Ising triangular-lattice fragment of six spins with a mode that reaches two spins

With Pauli matrices X, Y, Z, and no cut-off on the quanta, whose energy is the unit,
H = h + a†a + gV(a + a†), g = 1,
h = 0.5(X₁ + X₂ + X₃ + X₄ + X₅ + X₆) + Z₁Z₂ + Z₂Z₃ + Z₂Z₆ + Z₃Z₄ + Z₃Z₅ + Z₃Z₆ + Z₄Z₅,
V = X₄ + X₆.
Enclose the lowest energy E.

Bounds are rounded outwards (lower ones down, upper ones up). Gaps come from the printed numbers.

h has the lowest level −4.767. With |A|² = A†A, dropping |a + gV|² leaves h − V² ≥ −8.540, where
V² = 2 + 2X₄X₆.
The bound ignores the commutators
C = [h, V] = 2i(Z₂Y₆ + Z₃Y₄ + Z₃Y₆ + Y₄Z₅),
D = [V, C] = −4(Z₂Z₆ + Z₃Z₄ + Z₃Z₆ + Z₄Z₅),
C†C = 16 + 8(Z₂Z₃ + Z₃Z₅ + Y₄Y₆) + 8(Z₂Z₃Y₄Y₆ + Z₂Y₄Z₅Y₆ + Z₃Y₄Z₅Y₆).

Eigenstates have ⟨[H, Va]⟩ = ⟨(C − V)a − gV²⟩ = 0. Adding cg times this and its adjoint turns the square into |a + g(1 − c)V − gcC|², and leaves h − g²[(1 + c²)V² − c(1 − c)D + c²C†C]. Its lowest level, a lower bound on E for any c, is at least −8.522 at c = 0.02, −8.516 at 0.03, −8.513 at 0.05, −8.540 at 0.1 and −8.619 at 0.15 (near the best of eleven values tried, 20 ms in all). For c = 0.05 the operator is
h − 1.0025V² + 0.0475D − 0.0025C†C = −2.045 + 0.5(X₁ + X₂ + X₃ + X₄ + X₅ + X₆) + Z₁Z₂ + 0.98(Z₂Z₃ + Z₃Z₅) + 0.81(Z₂Z₆ + Z₃Z₄ + Z₃Z₆ + Z₄Z₅) − 2.005X₄X₆ − 0.02Y₄Y₆ − 0.02(Z₂Z₃Y₄Y₆ + Z₂Y₄Z₅Y₆ + Z₃Y₄Z₅Y₆).

The adiabatic bound works with the coordinate q = (a + a†)/2 instead. The zero-point energy of an oscillator of frequency κ gives a†a ≥ (1 − κ²)q² − (1 − κ)/2, and what is left can be minimized at each q. The lowest level of h + 2qV is concave in q, so it lies above its chords, and its slope is at most 4 in size. At q = −2.4, −2, …, 2.4 it is at least −12.095, −10.508, −8.93, −7.366, −5.84, −4.444, −4.768, −6.215, −7.755, −9.323, −10.904, −12.492, −14.083. With κ = 0.05 the worst piece is −4.552 − 3.97q + 0.9975q² − 0.475, at q ≈ 1.990, so E ≥ −8.978. A finer and wider grid gives −8.977 at κ = 0.05, and a coherent state at q = 2 gives E ≤ −8.491.

Ritz gives −6.161 with 1 quantum, −6.994 with 2, −7.888 with 4, −8.435 with 8 and −8.4940863 with 16. From below, E ≥ x if every 64×64 pivot Fₙ = h + n − x − (n + 1)g²VFₙ₊₁⁻¹V is positive, where a completed square shows Fₙ ≥ n/2 for large n. With that and Ritz at 36 quanta, E is in [−8.4940963, −8.4940962] (0.2 s). Relative to the shift from h's level (≈ 3.73) the gaps are 1.2% (square), 0.51% (commutator) and 13% (adiabatic).

uncertified means | h | V² | D | C†C
lowest level at c = 0 | −4.62 | 3.92 | 1.22 | 4.46
at c = 0.05 | −4.58 | 3.96 | 0.82 | 3.79
Ritz state, with ⟨a†a⟩ ≈ 3.9 | −4.55 | 3.97 | 0.65 | 3.69

As g varies, with the lower bounds on the left:
g | square | commutator (c) | adiabatic (κ) | E | coherent state
0.25 | −4.984 | −4.970 (0.1) | −5.266 (0.55) | [−4.961, −4.960] | −4.953
0.5 | −5.660 | −5.628 (0.1) | −6.033 (0.25) | [−5.607, −5.606] | −5.596
0.75 | −6.840 | −6.808 (0.05) | −7.251 (0.1) | [−6.784, −6.783] | −6.777
1 | −8.540 | −8.513 (0.05) | −8.977 (0.05) | [−8.495, −8.494] | −8.491
1.5 | −13.487 | −13.471 (0.03) | −13.957 (0.05) | [−13.460, −13.459] | −13.458
2 | −20.463 | −20.454 (0.02) | −20.946 (0) | [−20.446, −20.445] | −20.445